A ground-state mean from energy bounds: a compass model in a field on an infinite chain of period four

Each site has a spin ½ with Pauli matrices X, Y, Z, and a string is a product of these. H is the sum of h over all shifts of the site numbers by multiples of 4. Its ground-state energy is e₀ for each copy of h. Enclose ⟨O⟩ in any ground state that those shifts leave unchanged, for
  (a) h = −2Z₁Z₂ − 2X₂X₃ − 2Z₃Z₄ − 2X₄X₅ − Z₁ − Z₂ − Z₃ − Z₄
    O = Z₁Z₂ + Z₃Z₄
  (b) h = −2X₁X₂ − 2Z₂Z₃ − X₃X₄ − 2Z₄Z₅ − X₁ − 2X₂ − X₃ − X₄
    O = X₁X₂ + X₃X₄
  (c) h = −2X₁X₂ − 4Z₂Z₃ − 2X₃X₄ − 2Z₄Z₅ − Y₁ − 2Y₂ − 2Y₃ − 2Y₄
    O = Z₂Z₃

Bounds are rounded outwards (lower ones down, upper ones up). Percentages come from the rounded numbers as printed.

(a) For an upper bound, take these blocks side by side (unnormalized, with Z = 1 on ↑), repeated every four sites:
  6|↑↑⟩ + |↓↓⟩ on sites 2 and 3, with ⟨Z₂⟩ = ⟨Z₃⟩ = 35/37, ⟨X₂X₃⟩ = 12/37
  6|↑↑⟩ + |↓↓⟩ on sites 4 and 5, with ⟨Z₄⟩ = ⟨Z₅⟩ = 35/37, ⟨X₄X₅⟩ = 12/37
A term's mean is the product of its parts' means in the blocks. This gives ⟨h⟩ = −2·(35/37)·(35/37) − 2·(12/37) − 2·(35/37)·(35/37) − 2·(12/37) − 35/37 − 35/37 − 35/37 − 35/37 ≤ −8.6603.

From here on, consider only states that H's shifts leave unchanged, so that a string and its shifts have the same mean. If K = h + λO has ⟨K⟩ ≥ L in every such state, then in a ground state λ⟨O⟩ is at least L minus the trial energy.

For λ = 3/2, K = −(1/2)Z₁Z₂ − 2X₂X₃ − (1/2)Z₃Z₄ − 2X₄X₅ − Z₁ − Z₂ − Z₃ − Z₄. On any set of mutually anticommuting strings P, Σ⟨P⟩² ≤ 1, because the operator Σ⟨P⟩P has the mean Σ⟨P⟩² and squares to that same number. These inequalities can be added with weights. The weighted sets
  1 × {Z₁Z₂, X₂X₃}
  2 × {X₂X₃, Z₂}
  2 × {X₂X₃, Z₃}
  1 × {Z₃Z₄, X₄X₅}
  2 × {X₄X₅, Z₄}
  2 × {X₄X₅, Z₅}
add up to ⟨Z₁Z₂⟩² + 5⟨X₂X₃⟩² + ⟨Z₃Z₄⟩² + 5⟨X₄X₅⟩² + 2⟨Z₁⟩² + 2⟨Z₂⟩² + 2⟨Z₃⟩² + 2⟨Z₄⟩² ≤ 10. By Cauchy–Schwarz, with each squared coupling divided by its coefficient in that sum,
  ⟨K⟩² ≤ 10·((1/4)/1 + 4/5 + (1/4)/1 + 4/5 + 1/2 + 1/2 + 1/2 + 1/2) = 41,
so ⟨O⟩ ≥ (−√41 + 8.6603)/(3/2) ≥ 1.504.

For λ = −4, K = −6Z₁Z₂ − 2X₂X₃ − 6Z₃Z₄ − 2X₄X₅ − Z₁ − Z₂ − Z₃ − Z₄. The weighted sets
  6 × {Z₁Z₂, X₂X₃}
  1 × {X₂X₃, Z₂}
  1 × {X₂X₃, Z₃}
  6 × {Z₃Z₄, X₄X₅}
  1 × {X₄X₅, Z₄}
  1 × {X₄X₅, Z₅}
add up to 6⟨Z₁Z₂⟩² + 8⟨X₂X₃⟩² + 6⟨Z₃Z₄⟩² + 8⟨X₄X₅⟩² + ⟨Z₁⟩² + ⟨Z₂⟩² + ⟨Z₃⟩² + ⟨Z₄⟩² ≤ 16. By Cauchy–Schwarz,
  ⟨K⟩² ≤ 16·(36/6 + 4/8 + 36/6 + 4/8 + 1 + 1 + 1 + 1) = 272,
so ⟨O⟩ ≤ (√272 − 8.6603)/4 ≤ 1.959.

Hence 1.504 ≤ ⟨O⟩ ≤ 1.959, which is 11% of [−2, 2]. Numerically (uncertified, on a ring of 12 sites) ⟨O⟩ ≈ 1.784.

(b) For an upper bound, take these blocks side by side, repeated every four sites:
  3|↑↑⟩ + 2|↑↓⟩ + 2|↓↑⟩ + 3|↓↓⟩ on sites 2 and 3, with ⟨X₂⟩ = ⟨X₃⟩ = 12/13, ⟨Z₂Z₃⟩ = 5/13
  3|↑↑⟩ + 2|↑↓⟩ + 2|↓↑⟩ + 3|↓↓⟩ on sites 4 and 5, with ⟨X₄⟩ = ⟨X₅⟩ = 12/13, ⟨Z₄Z₅⟩ = 5/13
This gives ⟨h⟩ = −2·(12/13)·(12/13) − 2·(5/13) − (12/13)·(12/13) − 2·(5/13) − 12/13 − 2·(12/13) − 12/13 − 12/13 = −1472/169 ≤ −8.7100.

For λ = 1, K = −X₁X₂ − 2Z₂Z₃ − 2Z₄Z₅ − X₁ − 2X₂ − X₃ − X₄. The weighted sets
  2 × {Z₂Z₃, X₂}
  1 × {Z₂Z₃, X₃}
  1 × {Z₄Z₅, X₄}
  1 × {Z₄Z₅, X₅}
  1 × {Z₄Z₅, X₅X₆}
add up to ⟨X₁X₂⟩² + 3⟨Z₂Z₃⟩² + 3⟨Z₄Z₅⟩² + ⟨X₁⟩² + 2⟨X₂⟩² + ⟨X₃⟩² + ⟨X₄⟩² ≤ 6. By Cauchy–Schwarz,
  ⟨K⟩² ≤ 6·(1 + 4/3 + 4/3 + 1 + 4/2 + 1 + 1) = 52,
so ⟨O⟩ ≥ (−√52 + 8.71) ≥ 1.498.

For λ = −4, K = −6X₁X₂ − 2Z₂Z₃ − 5X₃X₄ − 2Z₄Z₅ − X₁ − 2X₂ − X₃ − X₄. The weighted sets
  5 × {X₁X₂, Z₂Z₃}
  2 × {Z₂Z₃, X₂}
  1 × {Z₂Z₃, X₃}
  5 × {X₃X₄, Z₄Z₅}
  1 × {Z₄Z₅, X₄}
  1 × {Z₄Z₅, X₅}
  1 × {Z₄Z₅, X₅X₆}
add up to 6⟨X₁X₂⟩² + 8⟨Z₂Z₃⟩² + 5⟨X₃X₄⟩² + 8⟨Z₄Z₅⟩² + ⟨X₁⟩² + 2⟨X₂⟩² + ⟨X₃⟩² + ⟨X₄⟩² ≤ 16. By Cauchy–Schwarz,
  ⟨K⟩² ≤ 16·(36/6 + 4/8 + 25/5 + 4/8 + 1 + 4/2 + 1 + 1) = 272,
so ⟨O⟩ ≤ (√272 − 8.71)/4 ≤ 1.946.

Hence 1.498 ≤ ⟨O⟩ ≤ 1.946, which is 11% of [−2, 2]. Numerically ⟨O⟩ ≈ 1.744.

(c) For an upper bound, start from the state with Y₁ = Y₂ = Y₃ = Y₄ = 1, repeated every four sites. With c = cos θ and s = sin θ, U = exp(iθG/2) has U†PU = cP + i·sPG if P anticommutes with G. Apply U, with all its repeats, in turn for
  G = Z₂X₃, c₁ = 21/29, s₁ = −20/29
  G = Z₄X₅, c₂ = 4/5, s₂ = −3/5
  G = X₁Z₂, c₃ = 12/13, s₃ = 5/13
Only products of the fixed strings have nonzero means in the starting state, so ⟨X₁X₂⟩ = c₁s₃ = 105/377, ⟨Z₂Z₃⟩ = −s₁ = 20/29, ⟨X₃X₄⟩ = 0, ⟨Z₄Z₅⟩ = −s₂c₃ = 36/65, ⟨Y₁⟩ = c₂c₃ = 48/65, ⟨Y₂⟩ = c₁c₃ = 252/377, ⟨Y₃⟩ = c₁ = 21/29, ⟨Y₄⟩ = c₂ = 4/5. This gives ⟨h⟩ = −2·(105/377) − 4·(20/29) − 2·(36/65) − 48/65 − 2·(252/377) − 2·(21/29) − 2·(4/5) ≤ −9.5469.

For λ = 3, K = −2X₁X₂ − Z₂Z₃ − 2X₃X₄ − 2Z₄Z₅ − Y₁ − 2Y₂ − 2Y₃ − 2Y₄. The weighted sets
  3 × {X₁X₂, Z₂Z₃, Y₂}
  3 × {Z₂Z₃, X₃X₄, Y₃}
  3 × {X₃X₄, Z₄Z₅, Y₄}
  2 × {Z₄Z₅, X₅X₆, Y₅}
add up to 5⟨X₁X₂⟩² + 6⟨Z₂Z₃⟩² + 6⟨X₃X₄⟩² + 5⟨Z₄Z₅⟩² + 2⟨Y₁⟩² + 3⟨Y₂⟩² + 3⟨Y₃⟩² + 3⟨Y₄⟩² ≤ 11. By Cauchy–Schwarz,
  ⟨K⟩² ≤ 11·(4/5 + 1/6 + 4/6 + 4/5 + 1/2 + 4/3 + 4/3 + 4/3) = 1144/15,
so ⟨O⟩ ≥ (−√(1144/15) + 9.5469)/3 ≥ 0.271.

For λ = −4, K = −2X₁X₂ − 8Z₂Z₃ − 2X₃X₄ − 2Z₄Z₅ − Y₁ − 2Y₂ − 2Y₃ − 2Y₄. The weighted sets
  4 × {X₁X₂, Z₂Z₃, Y₂}
  4 × {Z₂Z₃, X₃X₄, Y₃}
  2 × {X₃X₄, Z₄Z₅, Y₄}
  1 × {Z₄Z₅, X₅X₆, Y₅}
add up to 5⟨X₁X₂⟩² + 8⟨Z₂Z₃⟩² + 6⟨X₃X₄⟩² + 3⟨Z₄Z₅⟩² + ⟨Y₁⟩² + 4⟨Y₂⟩² + 4⟨Y₃⟩² + 2⟨Y₄⟩² ≤ 11. By Cauchy–Schwarz,
  ⟨K⟩² ≤ 11·(4/5 + 64/8 + 4/6 + 4/3 + 1 + 4/4 + 4/4 + 4/2) = 869/5,
so ⟨O⟩ ≤ (√(869/5) − 9.5469)/4 ≤ 0.910.

Hence 0.271 ≤ ⟨O⟩ ≤ 0.910, which is 32% of [−1, 1]. Numerically ⟨O⟩ ≈ 0.628.